Anticommuting sets for eight Pauli strings on five qubits

Each site has a spin ½ with Pauli matrices X, Y, Z, and a string is a product of these. Enclose the lowest eigenvalue E₀ of
  (a) H = −2Z₄ − X₁Y₂ − 3Y₁Y₂ − X₁Y₅ − 2Z₁Y₅ + Y₂X₃ + 2X₃X₄ − X₃Z₄Z₅
  (b) H = −Z₄ + X₁Y₂ − Y₁Y₂ + X₁Y₅ + Z₁Y₅ − Y₂X₃ − X₃X₄ + X₃Z₄Z₅
  (c) H = −2Z₄ − 3X₁Y₂ + 2Y₁Y₂ − X₁Y₅ + Z₁Y₅ + 3Y₂X₃ − 2X₃X₄ − X₃Z₄Z₅

Bounds are rounded outwards (lower ones down, upper ones up). Percentages come from the rounded numbers as printed.

(a) Giving each term its own lowest eigenvalue, E₀ ≥ −13. These terms anticommute:
  Z₄ with X₃X₄
  X₁Y₂ with Y₁Y₂, Z₁Y₅
  Y₁Y₂ with X₁Y₅, Z₁Y₅
  X₁Y₅ with Z₁Y₅, X₃Z₄Z₅
  Z₁Y₅ with X₃Z₄Z₅
  X₃X₄ with X₃Z₄Z₅
A sum Σ aP of mutually anticommuting strings squares to Σ a², so it is at least −√(Σ a²). Splitting the terms into such groups,
  −X₁Y₂ − 3Y₁Y₂ − 2Z₁Y₅ ≥ −√(1 + 9 + 4) = −√14
  2X₃X₄ − 2Z₄ ≥ −√(4 + 4) = −2√2
  −X₃Z₄Z₅ − X₁Y₅ ≥ −√(1 + 1) = −√2
  Y₂X₃ ≥ −1
and E₀ ≥ −1 − 3√2 − √14 ≥ −8.9843.

Putting a = ⟨P⟩ gives Σ⟨P⟩² ≤ 1 on any such set. These inequalities can be added with weights, even where the sets overlap. The weighted sets
  3 × {Y₂X₃}
  8 × {Z₄, X₃X₄}
  2 × {X₃X₄, X₃Z₄Z₅}
  7 × {X₁Y₂, Y₁Y₂, Z₁Y₅}
  5 × {Y₁Y₂, X₁Y₅, Z₁Y₅}
  2 × {X₁Y₅, Z₁Y₅, X₃Z₄Z₅}
add up to 8⟨Z₄⟩² + 7⟨X₁Y₂⟩² + 12⟨Y₁Y₂⟩² + 7⟨X₁Y₅⟩² + 14⟨Z₁Y₅⟩² + 3⟨Y₂X₃⟩² + 10⟨X₃X₄⟩² + 4⟨X₃Z₄Z₅⟩² ≤ 27. By Cauchy–Schwarz, with each squared coupling divided by its coefficient in that sum,
  ⟨H⟩² ≤ 27·(4/8 + 1/7 + 9/12 + 1/7 + 4/14 + 1/3 + 4/10 + 1/4) = 5301/70,
so E₀ ≥ −8.7023.

For an upper bound, take these blocks side by side (unnormalized, with Z = 1 on ↑):
  (6 + 2i)|↑↑↑⟩ + (1 + i)|↑↑↓⟩ + (2 − 6i)|↑↓↑⟩ + (1 − i)|↑↓↓⟩ − 7i|↓↑↑⟩ + (−3 + i)|↓↑↓⟩ − 7|↓↓↑⟩ + (1 + 3i)|↓↓↓⟩ on sites 1, 2 and 5, with ⟨Y₂⟩ = −1, ⟨Z₅⟩ = 77/101, ⟨X₁Y₂⟩ = 32/101, ⟨X₁Y₅⟩ = 38/101, ⟨Y₁Y₂⟩ = 76/101, ⟨Z₁Y₅⟩ = 50/101
  3|↑↑⟩ − |↑↓⟩ + 3|↓↑⟩ − |↓↓⟩ on sites 3 and 4, with ⟨X₃⟩ = 1, ⟨Z₄⟩ = ⟨X₃Z₄⟩ = 4/5, ⟨X₃X₄⟩ = −3/5
A term's mean is the product of its parts' means in the blocks. This gives ⟨H⟩ = −2·(4/5) − 32/101 − 3·(76/101) − 38/101 − 2·(50/101) − 1 + 2·(−3/5) − (4/5)·(77/101) = −4217/505 ≤ −8.3504.

Hence −8.7023 ≤ E₀ ≤ −8.3504, a gap of 4.2% of the trial energy's depth below the spectrum's mean (at 0). Numerically (uncertified) E₀ ≈ −8.4046, so the lower bound has 85% of the slack.

(b) Term by term, E₀ ≥ −8. Grouping the terms,
  X₁Y₂ − Y₁Y₂ ≥ −√(1 + 1) = −√2
  −X₃X₄ − Z₄ ≥ −√(1 + 1) = −√2
  X₃Z₄Z₅ + X₁Y₅ + Z₁Y₅ ≥ −√(1 + 1 + 1) = −√3
  −Y₂X₃ ≥ −1
and E₀ ≥ −1 − 2√2 − √3 ≥ −5.5605.

The weighted sets
  2 × {Y₂X₃}
  3 × {Z₄, X₃X₄}
  3 × {X₁Y₂, Y₁Y₂, Z₁Y₅}
  3 × {X₁Y₅, Z₁Y₅, X₃Z₄Z₅}
add up to 3⟨Z₄⟩² + 3⟨X₁Y₂⟩² + 3⟨Y₁Y₂⟩² + 3⟨X₁Y₅⟩² + 6⟨Z₁Y₅⟩² + 2⟨Y₂X₃⟩² + 3⟨X₃X₄⟩² + 3⟨X₃Z₄Z₅⟩² ≤ 11. By Cauchy–Schwarz,
  ⟨H⟩² ≤ 11·(1/3 + 1/3 + 1/3 + 1/3 + 1/6 + 1/2 + 1/3 + 1/3) = 88/3,
so E₀ ≥ −2√66/3 ≥ −5.4161.

For an upper bound, take these blocks side by side:
  i|↑↑⟩ + (−5 − 4i)|↑↓⟩ + (1 − 4i)|↓↑⟩ + 7|↓↓⟩ on sites 1 and 5, with ⟨X₁⟩ = −13/18, ⟨Y₁⟩ = 1/2, ⟨Z₅⟩ = −2/3, ⟨X₁Y₅⟩ = −31/54, ⟨Z₁Y₅⟩ = −23/54
  |↑⟩ + i|↓⟩ on site 2, with ⟨Y₂⟩ = 1
  4|↑↑⟩ + |↑↓⟩ + 4|↓↑⟩ + |↓↓⟩ on sites 3 and 4, with ⟨X₃⟩ = 1, ⟨Z₄⟩ = ⟨X₃Z₄⟩ = 15/17, ⟨X₃X₄⟩ = 8/17
This gives ⟨H⟩ = −15/17 − 13/18 − 1/2 − 31/54 − 23/54 − 1 − 8/17 + (15/17)·(−2/3) = −790/153 ≤ −5.1633.

Hence −5.4161 ≤ E₀ ≤ −5.1633, a gap of 4.9% of the trial energy's depth below the spectrum's mean (at 0). Numerically E₀ ≈ −5.2121, so the lower bound has 81% of the slack.

(c) Term by term, E₀ ≥ −15. Grouping the terms,
  −3X₁Y₂ + 2Y₁Y₂ + Z₁Y₅ ≥ −√(9 + 4 + 1) = −√14
  −2X₃X₄ − 2Z₄ ≥ −√(4 + 4) = −2√2
  −X₃Z₄Z₅ − X₁Y₅ ≥ −√(1 + 1) = −√2
  3Y₂X₃ ≥ −3
and E₀ ≥ −3 − 3√2 − √14 ≥ −10.9843.

The weighted sets
  4 × {Y₂X₃}
  4 × {Z₄, X₃X₄}
  5 × {X₁Y₂, Y₁Y₂, Z₁Y₅}
  2 × {X₁Y₅, Z₁Y₅, X₃Z₄Z₅}
add up to 4⟨Z₄⟩² + 5⟨X₁Y₂⟩² + 5⟨Y₁Y₂⟩² + 2⟨X₁Y₅⟩² + 7⟨Z₁Y₅⟩² + 4⟨Y₂X₃⟩² + 4⟨X₃X₄⟩² + 2⟨X₃Z₄Z₅⟩² ≤ 15. By Cauchy–Schwarz,
  ⟨H⟩² ≤ 15·(4/4 + 9/5 + 4/5 + 1/2 + 1/7 + 9/4 + 4/4 + 1/2) = 3357/28,
so E₀ ≥ −10.9496.

For an upper bound, take these blocks side by side:
  (4 + 2i)|↑⟩ + 5|↓⟩ on site 1, with ⟨X₁⟩ = 8/9, ⟨Y₁⟩ = −4/9, ⟨Z₁⟩ = −1/9
  |↑⟩ + i|↓⟩ on site 2, with ⟨Y₂⟩ = 1
  |↑⟩ − |↓⟩ on site 3, with ⟨X₃⟩ = −1
  3|↑⟩ − |↓⟩ on site 4, with ⟨X₄⟩ = −3/5, ⟨Z₄⟩ = 4/5
  −i|↑⟩ + 2|↓⟩ on site 5, with ⟨Y₅⟩ = 4/5, ⟨Z₅⟩ = −3/5
This gives ⟨H⟩ = −2·(4/5) − 3·(8/9) + 2·(−4/9) − (8/9)·(4/5) + (−1/9)·(4/5) + 3·(−1) − 2·(−1)·(−3/5) − (−1)·(4/5)·(−3/5) = −2393/225 ≤ −10.6355.

Hence −10.9496 ≤ E₀ ≤ −10.6355, a gap of 3.0% of the trial energy's depth below the spectrum's mean (at 0). Numerically E₀ ≈ −10.7244, so the lower bound has 72% of the slack.